The dipole moment μ_z of AsS from energy bounds alone

AsS has a bond of 2.03 Å, with z pointing from As to S. Ĥ is the Coulomb Hamiltonian of 11 electrons (38 more are frozen) in 8 orbitals: 9σ² 10σ² 11σ² 5π⁴ 6π¹ of Hartree–Fock (ROHF) in cc-pVTZ, and the 2 virtual combinations closest to the STO-3G space. Its rounded integrals define a finite-basis problem, not the continuum one. Energies are in mEh, with totals counted from E(ROHF) = −2631.785 Eh. The spin-averaged Fock levels are 9σ −972 (67% on S), 10σ −687 (62% on As), 11σ −438 (51% on As), 5π −413/−397, 6π −141/43 and 12σ 323 (54% on As). Percentages are uncertified weights of orbitals on atoms and, below, of vectors in excitations i → a of the ROHF determinant (only the largest are listed).

ψ is the lowest of 252 ²B₁ states (in C₂v), and A is the dipole moment μ_z, Σqz over all charges q, about the centre of nuclear charge (in D). Operators are projected on these states. Enclose ⟨A⟩ in ψ from the concavity of the lowest energy of Ĥ + λA, using a sharp floor under the second level and these trial states, found anew at each λ in fixed orbitals: configuration interaction truncated by excitation rank. Bounds are rounded outwards. Widths are taken from the printed bounds; other table entries, intermediate steps and diagnostics use unrounded values.

As exceptions, the worked example's bounds on ⟨A⟩, its δ and each λ* come from the printed numbers. The Ritz bound U is rounded up, and Temple's L down.

Shell by shell, ROHF gives 23.451 (frozen electrons) − 2×3.682 (9σ) − 2×0.511 (10σ) − 2×1.172 (11σ) − 4×4.138 (5π) + 1.865 (6π) ≈ −1.97. A's spectrum lies between A₋ = −24.4 and A₊ = 35.2. With ψ as a trial state, the lowest ²B₁ level of Ĥ + λ(A + 2) obeys E₀(λ) ≤ E₀(0) + λ(⟨A⟩ + 2). So ⟨A⟩ is enclosed by a Ritz bound U ≥ E₀(0) and Temple's L = E − σ²/(β − E) ≤ E₀(±λ), where E and σ are a trial state's mean energy and spread. β is the second level (at λ = 0, 92% 5π → 6π) rounded down, and is proved by an untimed Cholesky factorization after lifting the lowest state. λ is in mEh per D.

CISDTQ (234 functions) has U = −60.00. At λ = 5, L = −58.367 − 18.206²/(87 + 58.367) ≈ −60.65, so ⟨A⟩ ≥ −2 + (−60.65 + 60.00)/5 ≈ −2.2. At λ = −5, L = −67.156 − 14.161²/(58 + 67.156) ≈ −68.76, so ⟨A⟩ ≤ −2 + (−60.00 + 68.76)/5 ≈ −0.2.
λ | E | σ | β | L | ⟨A⟩
−20 | −123.27 | 12.8 | −14 | −124.76 | ≤ 1.3
−10 | −79.98 | 10.8 | 38 | −80.96 | ≤ 0.1
−5 | −67.16 | 14.2 | 58 | −68.76 | ≤ −0.2
−2 | −62.19 | 15.9 | 68 | −64.15 | ≤ 0.1
0 | −60.00 | 16.9 | 75 | −62.12 | –
2 | −58.69 | 17.6 | 80 | −60.93 | ≥ −2.5
5 | −58.37 | 18.2 | 87 | −60.65 | ≥ −2.2
10 | −62.12 | 18.0 | 96 | −64.18 | ≥ −2.5
20 | −85.24 | 14.0 | 100 | −86.31 | ≥ −3.4

Summed over excited states, the uncertified curvature −E₀″(0) is χ = 2×0.757²/135 (92% 5π → 6π) + 2×2.73²/256 (78% 5π → 6π) + 2×1.26²/554 (81% 11σ 5π → 6π 12σ) + 2×6.05²/567 (68% 11σ → 12σ) + … ≈ 0.220. If the uncertainty δ = U − L(0) = 2.12 and χ stayed constant, ±λ would give a width of 2δ/λ + χλ, which is least, 1.9, at λ* = √(4.24/0.220) ≈ 4.4. Of the actual 2.0, rounding aside, about 58% comes from curvature, 38% from the errors of L and the rest from the error of U.

For each trial space, trying round λ in a range set by λ*, the excitation gap and A's spread, and with the width in units of 0.835, the distance from ROHF's −1.968 to the uncertified true −1.133:
trial | dimension | ms each | δ | λ* | best λ tried | lower | upper | width
ROHF | 1 | <0.1 | 780 | 84 | 20, −10 | A₋ | A₊ | 71
CIS | 10 | 0.1 | 770 | 84 | ±20 | −16 | A₊ | 61
CISD | 57 | 0.2 | 52 | 22 | 20, −10 | −7 | 6 | 16
CISDT | 152 | 0.7 | 22 | 14 | 10, −20 | −3.3 | 3.4 | 8.0
CISDTQ | 234 | 1 | 2.1 | 4.4 | ±5 | −2.2 | −0.2 | 2.4

Every interval contains the ROHF value, −1.97, so the direction of the correlation shift is not decided. ⟨A⟩ is negative, as CISDTQ is the first to prove, so that the S end is the negative one. Of the uncertified shift, 0.835, changes of occupation (chiefly 10σ −0.010, 11σ −0.029, 5π −0.107, 6π +0.116 and 12σ +0.035) supply 0.492. The other 0.343 is off-diagonal, A_pq times the density matrix, with its largest terms from 5π–6π (2×3.61×0.0565 ≈ 0.41), 11σ–12σ (2×4.32×(−0.0463) ≈ −0.40) and 5π–6π (2×3.98×0.0477 ≈ 0.38).

Varying As–S, with new orbitals but λ kept near its best value above, CISDTQ gives:
As–S | ROHF value | β − U | δ | λ | lower | upper
1.80 Å | −0.88 | 187 | 0.59 | ±2 | −0.89 | 0.06
2.03 Å | −1.97 | 135 | 2.1 | ±5 | −2.2 | −0.2
2.40 Å | −3.43 | 80 | 8.1 | ±10 | −4.0 | 0.1
2.70 Å | −4.44 | 55 | 8.6 | 5, −10 | −4.4 | 0.4
3.20 Å | −3.66 | 44 | 0.14 | ±2 | −1.24 | −0.48